Diffusion coefficient of an exclusion process with neighbour-dependent hopping

Each site of an infinite chain is empty (0) or holds a particle (1). Strings of adjacent sites change at these rates:
0100 ⇌ 0010: 2 both ways
0101 ⇌ 0011: 1 both ways
1100 ⇌ 1010: 4 both ways
1101 ⇌ 1011: 2 both ways
In equilibrium the sites are independent, and 0, 1 have probabilities 1/2, 1/2. Particles are conserved, so there is no gap: if nothing else is conserved, hydrodynamics predicts that a wave of small wave number k relaxes at the rate Dk². Bound the Green–Kubo coefficient D.

Bounds are rounded outwards (lower ones down, upper ones up). Percentages come from the printed bounds, and the one after “at least” is rounded down.

The density is 1/2, and the particle number's variance per site is χ = 1/4. By the Varadhan–Spohn formula, Dχ is the infimum of ΣPc(d + δG)². The sum is over the forward moves, of probability P, rate c and particle displacement d, and δG is the change in any weighted count G of local patterns. G = 0 gives Dχ ≤ (1/16)(2) + (1/16) + (1/16)(4) + (1/16)(2) = 9/16, so D ≤ 9/4.

Upper bounds. Let N count a pattern, with * for any site. Scaling one count optimally removes b²/A, where b = ΣPc·d·δG and A = ΣPc·δG². For G = N(11), the flux Pc splits by (d, δG) as (1, −1): 1/4, (1, 0): 1/4, (1, 1): 1/16. The best distinct gains from a pattern of up to 4 sites that contains no 0, alone or less its mirror image:
G | b | A | D ≤
N(11) | −3/16 | 5/16 | 1.800
N(1*1) | 3/16 | 19/32 | 2.014
N(111) | −3/32 | 7/32 | 2.090
N(11*1) | 1/64 | 3/16 | 2.245
N(1111) | −3/64 | 1/8 | 2.180
N(1*11) − N(11*1) | −1/32 | 45/128 | 2.239

Lower bounds. Take other reversible rates a, of either sign, on the same moves, such that forward minus backward rates in a window equal h(window less its last site) − h(window less its first). Then ΣPa·δG = 0 for every G, and Cauchy–Schwarz gives Dχ ≥ (ΣPad)²/Σ(Pa²/c).
With each rule padded to 4 sites, take a = 1 for 0100→0010, 1 for 0101→0011, 1 for 1100→1010, 1 for 1101→1011. Then h = [*1*], where brackets test a pattern. So Dχ ≥ (1/4)²/(9/64), and D ≥ 16/9.

Optimizing over all patterns, or all such rates, within a window:
sites | independent choices of a | D ≥ | D ≤ | seconds
2 | – | – | 1.8000 | <0.01
3 | – | – | 1.8000 | <0.01
4 | 2 | 1.777 | 1.7917 | <0.01
5 | – | – | 1.79109 | 0.01
6 | 4 | 1.7851 | 1.79068 | 0.03
7 | – | – | 1.79061 | 0.2
8 | 10 | 1.78982 | 1.79058 | 0.9
10 | 32 | 1.79030 | – | 2

So 1.79030 ≤ D ≤ 1.79058, a width of 0.016% of the upper bound. The uncorrelated estimate G = 0 is too high by at least 25%. With the same rates at other densities (a on 8 sites, G on 7):
density | bound from G = 0 | D ≥ | D ≤
1/10 | 2.090 | 1.926 | 1.927
1/4 | 2.188 | 1.844 | 1.845
3/4 | 2.188 | 1.844 | 1.845
9/10 | 2.090 | 1.926 | 1.927